The second heavy-hole miniband of a Ge/SiGe superlattice with eight layers in 12 nm

At zero in-plane momentum, a heavy hole's envelope u(z) has H = −(d/dz) p (d/dz) + V, with p = (38.1/m) meV nm² for a relative mass m. These model layers repeat without end:

layer | material | d (nm) | V (meV) | m
1 | Si0.3Ge0.7 | 1.2 | 210 | 0.22
2 | Ge | 2 | 0 | 0.2
3 | Si0.3Ge0.7 | 1 | 210 | 0.22
4 | Ge | 2.5 | 0 | 0.2
5 | Si0.3Ge0.7 | 0.8 | 210 | 0.22
6 | Ge | 2 | 0 | 0.2
7 | Si0.3Ge0.7 | 0.5 | 210 | 0.22
8 | Ge | 2 | 0 | 0.2

Enclose miniband 2 for all Bloch vectors, in meV.

All bounds are rounded outwards (lower ones down, upper ones up). Widths, gaps and percentages come from the printed bounds.

A free (Neumann) cut lets u jump, so it can only lower the levels. A hard (Dirichlet) one forces u = 0, and can only raise them. Neither leaves any dependence on the Bloch vector. Cutting all eight interfaces leaves boxes with levels V + p(jπ/d)², from j = 0 if free and j = 1 if hard. Here p ≈ 173.18, 190.50, 173.18, 190.50, 173.18, 190.50, 173.18, 190.50 and pπ²/d² ≈ 1187.0, 470.04, 1709.2, 300.83, 2670.7, 470.04, 6836.9, 470.04. Rounded outwards, the free levels start 0, 0, 0 and the hard ones 301, 471, 471.

Cutting through the middles of layers 1, 3, 5 and 7 leaves four wells.

between layers | lowest free levels ≥ | lowest hard levels ≤
1 and 3 | 64.8 | 198.8, 796.6
3 and 5 | 47.4, 261.6 | 161.6, 648.3
5 and 7 | 46.4, 361.9 | 261.9
7 and 1 | 53.6 | 232.4

Sorted, these put miniband 2 in [47.4, 198.8] and miniband 3 above 53.6, which doesn't separate them.

Each level is certified by a count. A layer's solution with end values u and w gives ⟨H − E⟩ = a(u² + w²) − 2buw, where q = √(|E − V|/p), a = pq cot qd and b = pq/sin qd (hyperbolic if E < V). Adding these forms gives an exact Schur complement, a cyclic matrix in which neighbouring interfaces couple by −b (the last by +b if u is antiperiodic). So the levels below E number Σ ⌊qd/π⌋, over layers with E > V, plus that matrix's negative pivots (Wittrick–Williams).

By Floquet theory the bottom of miniband 2 is the second antiperiodic level. At E = 71.2, with p and q unrounded in the later columns:

layer | E − V | q | qd | a | b
1 | −138.8 | 0.8952 | 1.074 | 195.99 | 119.89
2 | 71.2 | 0.6114 | 1.223 | 42.26 | 123.89
3 | −138.8 | 0.8952 | 0.895 | 217.15 | 152.04
4 | 71.2 | 0.6114 | 1.528 | 4.94 | 116.57
5 | −138.8 | 0.8952 | 0.716 | 252.28 | 199.02
6 | 71.2 | 0.6114 | 1.223 | 42.26 | 123.89
7 | −138.8 | 0.8952 | 0.448 | 369.19 | 335.06
8 | 71.2 | 0.6114 | 1.223 | 42.26 | 123.89

From the interface before layer 1, the diagonal is 238.25, 238.25, 259.41, 222.09, 257.22, 294.54, 411.45, 411.45 and the corner entry 123.89. These rounded entries have pivots 238, 178, 173, 88.6, 104, −87.0, 588, 0.98, of the same signs as the exact ones, so the count is 0 + 1 = 1 and the bottom is above 71.2.

The top of miniband 2 is the second periodic level. At E = 94.8:

layer | E − V | q | qd | a | b
1 | −115.2 | 0.8156 | 0.979 | 187.701 | 123.616
2 | 94.8 | 0.7054 | 1.411 | 21.677 | 136.122
3 | −115.2 | 0.8156 | 0.816 | 209.980 | 155.374
4 | 94.8 | 0.7054 | 1.764 | −26.234 | 136.922
5 | −115.2 | 0.8156 | 0.652 | 246.359 | 201.847
6 | 94.8 | 0.7054 | 1.411 | 21.677 | 136.122
7 | −115.2 | 0.8156 | 0.408 | 365.354 | 336.947
8 | 94.8 | 0.7054 | 1.411 | 21.677 | 136.122

From the interface before layer 1, the diagonal is 209.378, 209.378, 231.657, 183.746, 220.125, 268.036, 387.031, 387.031 and the corner entry −136.122. These rounded entries have pivots 209, 136, 95.8, −68.2, 495, 186, 287, −0.067, of the same signs as the exact ones, so the count is 0 + 2 = 2 and the top is below 94.8.

Bisecting on the same count gives the levels for each choice of cut:

cut at | bottom ≥ | top ≤ | excess over the last row's width | time
every interface | 0 | 471 | 1901% | –
every barrier | 47.4 | 198.8 | 543% | 0.4 s
middle of layer 1 only | 71.1 | 95.8 | 4.9% | 0.1 s on average
middle of layer 2 only | 71.2 | 96.4 | 7.1% | –
middle of layer 3 only | 70.8 | 104.9 | 45% | –
middle of layer 4 only | 64.8 | 106.7 | 78% | –
middle of layer 5 only | 58.8 | 95.7 | 57% | –
middle of layer 6 only | 58.5 | 100.8 | 80% | –
middle of layer 7 only | 63.5 | 109.0 | 93% | –
middle of layer 8 only | 70.8 | 106.8 | 53% | –
no cut | 71.26 | 94.80 | – | 0.1 s

The free cut in layer 5 loses about 12 at the bottom. Adding γu² just after it and subtracting γu² just before it changes nothing in the uncut crystal, but makes the bound 70.56 at γ = −200, 71.26 at γ = −410 and 71.06 at γ = −820 meV nm. These γ are chosen from the uncut crystal's edge state, as about half, once and twice its p(du/dz)/u ≈ −408 there.

With no cut, the bottom is also at most 71.27 and the top at least 94.79, so the width lies in [23.52, 23.54]. Miniband 1 ends in [58.53, 58.54], so the gap below lies in [12.72, 12.74]. Miniband 3 starts in [109.41, 109.42], so the gap above lies in [14.61, 14.63].